A static Holstein distortion of the Hubbard model on the dimerized chain at n = 1

Spin-½ electrons move on an infinite one-dimensional lattice with sites A, B, C and D in each cell. Each cell's bonds, with the far end's cell offset in brackets, are of two types:
  α (strong): A–B, C–D, with t = 1
  β (weak): B–C, D–A(1), with t = 0.7
Each site has two bonds.

  H = −Σ_bonds t T_ij + Σ_sites (U/2) q_i²,

with T_ij = Σ_σ (c†_iσ c_jσ + h.c.) and q_i = n_i − 1. Here U = 6. There is n = 1 electron per site, and e is the ground-state energy per site. A static distortion adds u n_i to H on A and D, and subtracts it on B and C, at an elastic cost Ku² per site, with |u| ≤ 4. For which K does the minimum of Φ = e(u) + Ku² provably lie at u ≠ 0, and where?

Bounds on e, Φ and |u| are rounded outwards (lower ones down, upper ones up), and the limits on K down. Gaps come from the printed numbers.

Lower bounds come from Anderson's argument. In a symmetry-averaged state equivalent terms have equal means, so one cell of H − μ Σ q_i has the same mean as any cluster operator h with the same total coefficient for each type of term. That mean is at least the lowest level of h over all particle numbers. All sites are equivalent. At u ≠ 0 only the symmetries that keep the distortion count, so some types split. The coefficients are optimized on the sites B0 C0 D0 A1, and then on A0 B0 C0 D0 A1 B1 C1 D1, there with T_ij and S_i·S_j allowed on further pairs (S_i the spin at i), in 6 s a point. Sites are named by position, so B1 is site B of cell 1. Upper bounds are from matrix-product states of bond dimension up to 56. The gap between the two is given relative to the energy 0.3506 that the undistorted trial state gains over uncorrelated sites, filled at random so as to minimize just the on-site terms. These have energy 0.

At u = 0, with sites numbered from 1 as listed, the coefficients on four sites round to
  h = −2 T_23 − 1.4(T_12 + T_34)/2 + 0.38(q_1² + q_4²)/2 + 11.62(q_2² + q_3²)/2.
With 0, 1, 2, … electrons the lowest levels are about 12.00, 4.13, −1.04, −1.32, −1.523, −1.32, −1.04, 4.13, 12.00. The proved minimum gives e ≥ −1.5228/4 = −0.3807.

At u = 2, the coefficients on four sites, at μ = 0, round to
  h = −2 T_23 − 0.7 T_12 − 0.7 T_34 + 5.51 q_3² + 0.49 q_4² + 0.49 q_1² + 5.51 q_2² + 3.59 q_3 + 0.41 q_4 − 0.4 q_1 − 3.6 q_2.
The levels are about 12.00, 2.32, −1.12, −1.99, −2.168, −1.98, −1.11, 2.33, 12.00. The proved minimum gives e ≥ −2.1682/4 ≥ −0.5421.

The table's other lower bounds, including all those on 8 sites, come from separate certificates that are not shown. Unless stated otherwise, what follows uses the better lower bound in each row.
u | lower bound, 4 sites | lower bound, 8 sites | upper bound | gap
0 | −0.3807 | −0.3515 | −0.3506 | 0.26%
0.25 | −0.3827 | −0.3533 | – | –
0.5 | −0.3888 | −0.3585 | −0.3574 | 0.31%
1 | −0.4143 | −0.3806 | −0.3793 | 0.37%
1.5 | −0.4621 | −0.4236 | −0.4218 | 0.51%
2 | −0.5421 | −0.4986 | −0.4961 | 0.71%
2.5 | −0.6691 | −0.6219 | −0.6187 | 0.91%
3 | −0.8571 | −0.8106 | −0.8074 | 0.91%
4 | −1.4380 | −1.4109 | – | –

The lattice distorts if some trial state has Φ below the lower bound at u = 0:
  u = 0.5: (−0.3515 + 0.3574)/0.5² proves it for K < 0.023
  u = 1: (−0.3515 + 0.3793)/1² proves it for K < 0.027
  u = 1.5: (−0.3515 + 0.4218)/1.5² proves it for K < 0.031
  u = 2: (−0.3515 + 0.4961)/2² proves it for K < 0.036
  u = 2.5: (−0.3515 + 0.6187)/2.5² proves it for K < 0.042
  u = 3: (−0.3515 + 0.8074)/3² proves it for K < 0.050
So u ≠ 0 for every K < 0.050. The bound from four sites would reach K < 0.047. If the trial energy at u = 0 were exact, the limit would be 0.050.

A symmetry reverses u, and e is concave in u since H is linear in it. So between grid points e lies above the chords of the lower bounds. At K = 0.041 the best trial state has Φ ≤ −0.8074 + 0.041 × 3² ≤ −0.4384.
range of u | slope of the chord | Φ is at least | verdict
0 to 0.25 | −0.0072 | −0.3519 | excluded
0.25 to 0.5 | −0.0208 | −0.3508 | excluded
0.5 to 1 | −0.0442 | −0.3484 | excluded
1 to 1.5 | −0.086 | −0.3397 | excluded
1.5 to 2 | −0.15 | −0.3358 | excluded
2 to 2.5 | −0.2466 | −0.3657 | excluded
2.5 to 3 | −0.3774 | −0.4416 | possible
3 to 4 | −0.6003 | −0.7549 | possible
Solving for the crossings, and rounding outwards, leaves 2.97 ≤ |u| ≤ 4.

At K = 0.028, u = 3 gives Φ ≤ −0.5554, which leaves 2.98 ≤ |u| ≤ 4. At K = 0.08, u = 0 gives Φ ≤ −0.3506, which leaves |u| ≤ 0.17. At K = 0.3, u = 0 gives Φ ≤ −0.3506, which leaves |u| ≤ 0.07.